The lowest [3,1]D level of four electrons on a many-valley donor of charge 18: Temple's bound with correlated Gaussians

In an isotropic effective-mass model, four electrons with spin and valley labels are bound to a fixed charge Z = 18. In the continuum and in effective hartree, H = Σᵢ(pᵢ²/2 − 18/rᵢ) + Σᵢ<ⱼ 1/rᵢⱼ. The sector [3,1]D has an orbital function of Young symmetry [3,1] (three electrons can share an orbital, but not four), L = 2 and even parity, with multiplets at E₁ ≤ E₂ ≤ …. Enclose E₁.

Bounds and ranges are rounded outwards (lower ends down, upper ends up), with c, η and U − E₁ rounded up, and ρ − U and ρ − E₁ down. The tables' gaps and shares come from the printed numbers.

Without repulsion [3,1]D begins with 1s³3d at −504; 1s³4d at −496.125. With hydrogenic orbitals of charge ζ, the repulsion in 1s³3d [3,1]D is, in Slater integrals, 3F⁰(1s,1s) + 3F⁰(1s,3d) − G²(1s,3d)/5 = (15/8 + 5457/16384 − 81/327680)ζ ≤ 2.2079ζ. So E₁ ≤ (14/9)(ζ² − 36ζ) + 2.2079ζ, or −465.041 at ζ = 17.29. Temple's inequality needs a proved ρ ≤ E₂ above the trial energy U, and −496.125 falls 31 short of this one. Bazley's inequality 1/r₁₂ ≥ P(P r₁₂ P)⁻¹P gives solvable Hamiltonians below H, where P projects on pairs from a set of hydrogenic and compact Slater-type orbitals. All omitted orbitals of each l are lowered to the first of them (marked ≥) and feel no repulsion, so the lowest state that uses one is infinitely degenerate, and caps every bound.
orbitals | states | cap (core + omitted orbitals) | E₁ ≥ | E₂ ≥
no repulsion | – | – | −504 | −496.125
1s, 3d–4d | 62 | [3]S + ≥5d at −467.80 | −474.10 | −468.61
1s, 3d–4d + 2 compact | 159 | [3]S + ≥5d at −462.12 | −468.42 | −462.93
1s, 3d–4d + 5 compact | 987 | [3]S + ≥5d at −460.73 | −467.02 | −461.53
1s, 3d–5d + 9 compact | 8452 | [3]S + ≥6d at −458.34 | −466.55 | −461.05
1s, 3d–6d + 14 compact | 37839 | [3]S + ≥7d at −456.97 | −466.31 | −460.82
We take ρ = −460.82.

Let ψ be a normalized sum of Gaussians exp(−Σ aᵢⱼ rᵢ·rⱼ) times (uₓ + iu_y)(vₓ + iv_y), with u and v linear in the rᵢ, projected on [3,1]D. Put U = ⟨H⟩, R = (H − U)ψ and σ = ‖R‖. No spectrum lies between E₁ and ρ, so ⟨(H − E₁)(H − ρ)⟩ ≥ 0, which is Temple's E₁ ≥ U − σ²/(ρ − U). Gaussians lack cusps, so it can pay to discount R at high momenta. Inserting a weight 1/(H + c) > 0 replaces σ² by (ρ + c)⟨R,(H + c)⁻¹R⟩. Split H into kinetic and potential energy, T + V. In this sector H ≥ −466.31, so a dilation gives 0.9T + V ≥ −466.31/0.9. Hence H + c ≥ 0.1(T + 40) for c = 522.2 ≥ 0.1 × 40 + 466.31/0.9. As (ρ + c)/0.1 ≤ 614, the weighted bound is E₁ ≥ U − 614η/(ρ − U), for any η ≥ ⟨R,(T + 40)⁻¹R⟩. In ball arithmetic, with gaps relative to a binding energy of about 12.5:
Gaussians | U | ρ − U | σ² | Temple | η | weighted | its gap | seconds
1 | −431.22 | not positive | 91100 | no bound | 32.4 | no bound | – | 0.1
8 | −464.76 | 3.94 | 26900 | −7293 | 0.628 | −562.7 | 784% | 1.5
30 | −465.515 | 4.69 | 7460 | −2057 | 0.0412 | −470.91 | 43% | 7.6
80 | −465.5579 | 4.73 | 2620 | −1020 | 0.00246 | −465.878 | 2.6% | 35
200 | −465.56034 | 4.74 | 784 | −631 | 1.55×10⁻⁴ | −465.5805 | 0.16% | 210
450 | −465.560438 | 4.74 | 200 | −507.8 | 4.78×10⁻⁵ | −465.56663 | 0.050% | 930

To get η, use 1/(T + 40) ≤ 2.61 Σ t·exp(−tT) over t = 0.01, 0.001, …. For three of the bases, here is ⟨R,exp(−tT)R⟩ with its rounded share of the sum. At all smaller t it's replaced by σ².
t | eight Gaussians | 80 Gaussians | 450 Gaussians
0.01 | 3.31 (14%) | 0.00594 (6.3%) | 7.77×10⁻⁵ (4.2%)
0.001 | 63.3 (26%) | 0.235 (25%) | 0.00536 (29%)
10⁻⁴ | 829 (35%) | 3.04 (32%) | 0.0715 (39%)
10⁻⁵ | 4310 (18%) | 18.8 (20%) | 0.324 (18%)
10⁻⁶ | 14900 (6.2%) | 85.4 (9.1%) | 1.09 (6.0%)
10⁻⁷ | – | 380 (4.0%) | 3.39 (1.9%)
10⁻⁸ | – | – | 10.5 (0.57%)
the rest | 26900 (1.2%) | 2620 (3.1%) | 200 (1.2%)

The last bound loses 614 × 4.78×10⁻⁵/4.74 = 0.00619, where Temple's loses 200/4.74 = 42.2. Down the ladder the residual's effective kinetic energy σ²/η runs 2800, 43000, 180000, 1.1×10⁶, 5.1×10⁶, 4.2×10⁶, against ⟨T⟩ ≈ 466. The earlier U lie 1.1, 1.3, 1.1, 1.0 and 0.63 times their η above the last U, whereas the bound has to allow for an error of 130η. The weighted bound first beats the comparison's −466.31 at 80 Gaussians. With ρ = −496.125 or −468.61 there would be no bound. Choosing the share of T and c afresh, the last gap would be 0.086% with ρ = −462.93, 0.058% with ρ = −461.53, 0.052% with ρ = −461.05 and 0.043% if ρ reached −460.08, a separate upper bound on E₂.

Thus −465.56663 ≤ E₁ ≤ −465.560438, with the lower bound from the weighted column at 450 Gaussians. The [3,1]D continuum starts at the lowest [3]S level of three electrons, which a separate calculation puts in [−453.0545, −453.0544]. So E₁ is bound by 12.5059 to 12.5123. By Eckart, at most (U − E₁)/(ρ − E₁) ≤ 0.00620/4.74 ≤ 0.0014 of ψ's weight is in other levels. Uncertified, ψ has ⟨rᵢ⟩ = 0.2401, ⟨rᵢⱼ⟩ = 0.4164, ⟨1/rᵢ⟩ = 13.448 and ⟨1/rᵢⱼ⟩ = 6.190, so ⟨V⟩ = −72 × 13.448 + 6 × 6.190 ≈ −931.1.

The same method at other charges:
Z | ρ without repulsion | ρ with Bazley's | Gaussians | U | η | weighted
4 | −24.5 | −17.4832 | 450 | −17.3555403 | 2.81×10⁻⁶ | no bound
6 | −55.125 | −44.075 | 450 | −44.0521048 | 4.81×10⁻⁶ | no bound
10 | −153.125 | −133.91 | 450 | −134.777601 | 1.23×10⁻⁵ | −134.78049